The three lowest ³P° levels of He, with the nucleus screened at κ = 0.004

Two electrons move in continuous space around a fixed nucleus of charge 2. In atomic units,
H = p₁²/2 + p₂²/2 − 2exp(−0.004r₁)/r₁ − 2exp(−0.004r₂)/r₂ + 1/r₁₂.
The ³P° sector has L = 1, odd parity and antisymmetry in the positions of 1 and 2. Its continuum starts at E∞, the screened 1s energy of He⁺. Enclose its lowest levels E₁ ≤ E₂ ≤ E₃, relative to the binding energies Bₖ = E∞ − Eₖ, taking the bound on E₄ from a homotopy.

Bounds and the final ranges are rounded outwards (lower ends down, upper ends up), but Ritz values along the path to the nearest. Gaps, shortfalls and margins come from the printed numbers, unless stated otherwise.

The start. Dropping 1/r₁₂ leaves H(0), two electrons in −2exp(−0.004r)/r. Counting nodes in interval arithmetic gives −1.992011985 ≤ E∞ ≤ −1.992011984. Every other orbital lies above −0.50, and twice that exceeds E∞, so below E∞ one electron stays in 1s. Screening raises a level by between 0 and 0.008:
orbital | Coulomb | screened ≥ | Coulomb + 0.008
2p | −0.500000 | −0.492041 | −0.492000
3p | −0.222222 | −0.214322 | −0.214222
4p | −0.125000 | −0.117183 | −0.117000
5p | −0.080000 | −0.072285 | −0.072000
6p | −0.055556 | −0.047965 | −0.047556
7p | −0.040816 | −0.033370 | −0.032816
8p | −0.031250 | −0.023963 | −0.023250
9p | −0.024691 | −0.017582 | −0.016691
10p | −0.020000 | −0.013082 | −0.012000
11p | −0.016529 | −0.009815 | −0.008529
12p | −0.013889 | −0.007391 | −0.005889
Adding E∞, the lowest ³P° levels of H(0) are at least −2.48406 (1s2p), −2.20634 (1s3p), −2.10920 (1s4p), −2.06430 (1s5p), −2.03998 (1s6p), −2.02539 (1s7p), −2.01598 (1s8p), −2.00960 (1s9p), −2.00510 (1s10p), −2.00183 (1s11p) and −1.99941 (1s12p).

The homotopy. H(t) = H(0) + t/r₁₂ increases with t, so a lower bound on a level holds for all later t. Each step picks a t at which level j is still under the known bound ρ on level j + 1, and bounds level j by Temple's inequality, Eⱼ ≥ ⟨H⟩ − σ²/(ρ − ⟨H⟩), for a function of 183 terms with variance σ². It starts from H(0)'s level 11, and rounds each bound down:
t | known | ⟨H(t)⟩ | σ² | new
0.155 | E₁₁ ≥ −1.99941 | −1.999493 | 4.48e-9 | E₁₀ ≥ −1.99955
0.305 | E₁₀ ≥ −1.99955 | −1.999706 | 1.77e-8 | E₉ ≥ −1.99982
0.455 | E₉ ≥ −1.99982 | −1.999996 | 4.16e-8 | E₈ ≥ −2.00024
0.6 | E₈ ≥ −2.00024 | −2.000501 | 8.03e-8 | E₇ ≥ −2.00081
0.745 | E₇ ≥ −2.00081 | −2.001202 | 1.43e-7 | E₆ ≥ −2.00157
0.895 | E₆ ≥ −2.00157 | −2.002053 | 2.45e-7 | E₅ ≥ −2.00257
1 | E₅ ≥ −2.00257 | −2.005103 | 4.30e-7 | E₄ ≥ −2.00528
So the index falls from 11 to 4, and that level's Ritz value at t = 1 is −2.00510.

The lowest Ritz values along the path, in the homotopy's space of 183 terms:
t | E₁ | E₂ | E₃ | E₄ | E₅
0 | −2.48405 | −2.20633 | −2.10919 | −2.06430 | −2.03998
0.25 | −2.37589 | −2.15684 | −2.08099 | −2.04613 | −2.02732
0.5 | −2.27780 | −2.11279 | −2.05609 | −2.03016 | −2.01624
0.75 | −2.19104 | −2.07446 | −2.03459 | −2.01645 | −2.00678
1 | −2.11725 | −2.04228 | −2.01668 | −2.00510 | −1.99900

Temple and Lehmann. Take the bound on E₄ as ρ = −2.00528. No level lies between E₃ and ρ, so (H − E₃)(H + 2.00528) ≥ 0. Any ψ with ⟨H⟩ < −2.00528 and variance σ² then gives E₃ ≥ ⟨H⟩ − σ²/(−2.00528 − ⟨H⟩). Temple's bound uses the third Rayleigh–Ritz function, and Lehmann's the function that maximizes the right-hand side, among
ψ = [w₂P(Ω) + w₁P(Ω − 2)] exp(−2r₁ − 0.19r₂) + w₂P(Ω − 2) exp(−3r₁ − 3r₂) − (1 ↔ 2),
where wⱼ = xⱼ + iyⱼ, and each P(n) is any polynomial of degree n in r₁, r₂, r₁₂ (absent for n < 0). The table gives the Ritz upper bound, that function's variance, the two lower bounds, and the gap from Lehmann to Ritz.
Ω | terms | Ritz | σ² | Temple | Lehmann | gap/B₃ | seconds
1 | 4 | −0.045 | 1.35 | – | – | – | 0.01
2 | 12 | −2.01279 | 3.22e-4 | −2.056 | −2.0215 | 0.35 | 0.05
3 | 28 | −2.01533 | 8.04e-4 | −2.096 | −2.0173 | 0.080 | 0.1
4 | 55 | −2.01632 | 7.77e-4 | −2.087 | −2.01721 | 0.036 | 0.2
5 | 96 | −2.01660 | 3.54e-4 | −2.048 | −2.01706 | 0.019 | 0.5
6 | 154 | −2.01666 | 1.10e-4 | −2.0264 | −2.01700 | 0.014 | 1
Up to Ω = 1 the Ritz value exceeds −2.00528, so no lower bound is given. Interval arithmetic certifies −2.01700 ≤ E₃ ≤ −2.01666, and the upper bound gives the scale B₃ ≈ 0.02465.

A certificate of 10 terms:
ψ = (1 − 0.64r₂ − 0.0071r₁₂ + 0.093r₂² + 0.0013r₂r₁₂ − 0.0034r₂³ − 0.000046r₂²r₁₂) w₂ exp(−2r₁ − 0.19r₂) + (−1.8r₂ − 0.94r₁ + 0.81r₁₂) w₂ exp(−3r₁ − 3r₂) − (1 ↔ 2)
has ⟨H⟩ ≈ −2.009556 and σ² ≈ 3.306e-5. Subtracting 3.306e-5/0.004276 gives E₃ ≥ −2.01729, which is 0.026 B₃ short of the upper bound. Refitting without each term in turn, with unrounded coefficients, multiplies the shortfall by 1.2, 1.9, 1.0, 3.4, 1.1, 6.6, 1.1, 1.0, 1.0, 1.0.

Where the slack in E₃ is. By quadrature, each range of the larger distance holds these shares of the Ritz function's probability and variance:
max(r₁, r₂) | probability at Ω = 5 | σ² at Ω = 2 | σ² at Ω = 5
below 0.2 | < 0.1% | 1.5% | 19.8%
0.2 to 2 | 1.0% | 69.5% | 57.8%
2 to 20 | 29.9% | 26.1% | 19.0%
20 to 60 | 69.1% | 2.9% | 3.2%
above 60 | < 0.1% | < 0.1% | 0.2%

Level 2. The lower bound on E₃ now serves as ρ = −2.017, with
ψ = [w₂P(Ω) + w₁P(Ω − 2)] exp(−2r₁ − 0.56r₂) + w₂P(Ω − 2) exp(−3r₁ − 3r₂) − (1 ↔ 2).
Ω | terms | Ritz | σ² | Temple | Lehmann | gap/B₂ | seconds
1 | 4 | −2.001 | 0.0155 | – | – | – | 0.01
2 | 12 | −2.034 | 0.00587 | −2.38 | −2.110 | 1.5 | 0.04
3 | 28 | −2.0410 | 0.001367 | −2.098 | −2.0495 | 0.17 | 0.09
4 | 55 | −2.0420 | 3.71e-4 | −2.057 | −2.0436 | 0.032 | 0.2
5 | 96 | −2.04225 | 6.32e-5 | −2.0448 | −2.04241 | 0.0032 | 0.5
6 | 154 | −2.042277 | 7.98e-6 | −2.04260 | −2.042294 | 3.4e-4 | 1
Up to Ω = 1 the Ritz value exceeds −2.017, so no lower bound is given. So −2.042294 ≤ E₂ ≤ −2.042277, and the upper bound gives the scale B₂ ≈ 0.05027.

A certificate of 9 terms:
ψ = (1 − 0.34r₂ + 0.1r₁₂ + 0.089r₂² − 0.011r₁r₂ + 0.012r₁r₁₂ − 0.015r₁₂² − 0.013r₂³ + 0.00082r₂r₁₂²) w₂ exp(−2r₁ − 0.56r₂) − (1 ↔ 2)
has ⟨H⟩ ≈ −2.0414 and σ² ≈ 4.80e-4. Subtracting 4.80e-4/0.0244 gives E₂ ≥ −2.062, which is 0.39 B₂ short of the upper bound. Refitted without each term in turn, the shortfall grows by factors of 2.6, 2.2, 1.8, 2.2, 1.1, 1.1, 1.5, 4.0, 1.2.

What mattered for E₂. With the space at Ω = 5 restricted in one way at a time, the unrounded bounds lie this far from the unrounded Ritz value at Ω = 6, in units of B₂:
restriction | terms | Ritz above | Lehmann below
full space | 96 | 4.3e-4 | 0.0025
without exp(−3r₁ − 3r₂) | 76 | 7.6e-4 | 0.015
no r₁₂ in P | 41 | 0.0045 | 0.21
even powers of r₁₂ in P | 60 | 0.0010 | 0.13
P linear in r₁₂ | 68 | 4.6e-4 | 0.016
P quadratic in r₁₂ | 84 | 4.3e-4 | 0.0030
only the factor w₂ | 76 | 4.5e-4 | 0.0041

Level 1. The lower bound on E₂, rounded down, now serves as ρ = −2.0423, with
ψ = [w₂P(Ω) + w₁P(Ω − 2)] exp(−2r₁ − 0.85r₂) + w₂P(Ω − 2) exp(−3r₁ − 3r₂) − (1 ↔ 2).
Ω | terms | Ritz | σ² | Temple | Lehmann | gap/B₁ | seconds
0 | 1 | −2.07758 | 0.0272 | −2.85 | −2.85 | 6.2 | 0.01
1 | 4 | −2.10962 | 0.00672 | −2.210 | −2.186 | 0.61 | 0.01
2 | 12 | −2.11649 | 0.00130 | −2.135 | −2.1207 | 0.034 | 0.05
3 | 28 | −2.11716 | 2.78e-4 | −2.1209 | −2.11788 | 0.0058 | 0.09
4 | 55 | −2.1172429 | 3.13e-5 | −2.11767 | −2.11735 | 8.6e-4 | 0.2
5 | 96 | −2.1172487 | 3.33e-6 | −2.117294 | −2.117262 | 1.1e-4 | 0.5
6 | 154 | −2.11724918 | 2.94e-7 | −2.1172532 | −2.1172506 | 1.1e-5 | 2
At Ω = 2, by the unrounded values, Lehmann gives up about 5.3e-4 in ⟨H⟩ to cut σ² from 0.00130 to 3.44e-4. So −2.1172506 ≤ E₁ ≤ −2.11724918, and the upper bound gives the scale B₁ ≈ 0.1252.

A certificate of 8 terms:
ψ = (1 + 0.2r₁₂ + 0.05r₂² − 0.057r₁r₂ + 0.057r₁r₁₂ − 0.032r₁₂² + 0.0093r₂³ + 0.002r₁₂³) w₂ exp(−2r₁ − 0.85r₂) − (1 ↔ 2)
has ⟨H⟩ ≈ −2.11701 and σ² ≈ 1.92e-4. Subtracting 1.92e-4/0.07471 gives E₁ ≥ −2.1196, which is 0.019 B₁ short of the upper bound. Refitted without each term in turn, the shortfall grows by factors of 32, 7.4, 2.5, 4.3, 4.3, 2.8, 2.1, 1.6.

Uncertified moments of three trial functions for E₁, where a cusp is the mean logarithmic slope of ψ at contact:
function | Ritz, Ω = 2 | Lehmann, Ω = 2 | Ritz, Ω = 6
⟨r₁⟩ = ⟨r₂⟩ | 2.569 | 2.470 | 2.675
⟨r₁₂⟩ | 4.493 | 4.300 | 4.702
⟨1/r₁₂⟩ | 0.2735 | 0.2838 | 0.2666
cusp in r₁ (Kato's value: −2) | −2.001 | −2.000 | −2.000

What the starting level buys:
start at t = 0 | steps in t | E₄ ≥ | margin over E₃'s upper bound, in B₃
E₄ ≥ −2.0643 | none | −2.0643 | too low
E₅ ≥ −2.03998 | 0.335 | −2.04084 | too low
E₆ ≥ −2.02539 | 0.285, 0.56 | −2.02715 | too low
E₇ ≥ −2.01598 | 0.245, 0.485, 0.72 | −2.01854 | too low
E₈ ≥ −2.0096 | 0.215, 0.425, 0.635, 0.84 | −2.01281 | 0.16
E₉ ≥ −2.0051 | 0.195, 0.38, 0.56, 0.745, 0.925 | −2.00883 | 0.32
E₁₀ ≥ −2.00183 | 0.175, 0.34, 0.505, 0.665, 0.83, 0.995 | −2.00597 | 0.43
E₁₁ ≥ −1.99941 | 0.155, 0.305, 0.455, 0.6, 0.745, 0.895, 1 | −2.00528 | 0.46

What follows. One unit of energy is about 27.211 eV, and the approximate values come from the lower ends. The last 2 columns show how far each lower bound falls short of the best upper one, divided by that level's scale.
k | Bₖ | ≈ Bₖ in eV | H(0) | Lehmann
1 | 0.12523719 to 0.12523862 | 3.41 | 2.9 | 1.1e-5
2 | 0.050265 to 0.050283 | 1.37 | 3.3 | 3.4e-4
3 | 0.02464 to 0.02499 | 0.670 | 3.8 | 0.014
The fourth ³P° level is bound by at most 0.014.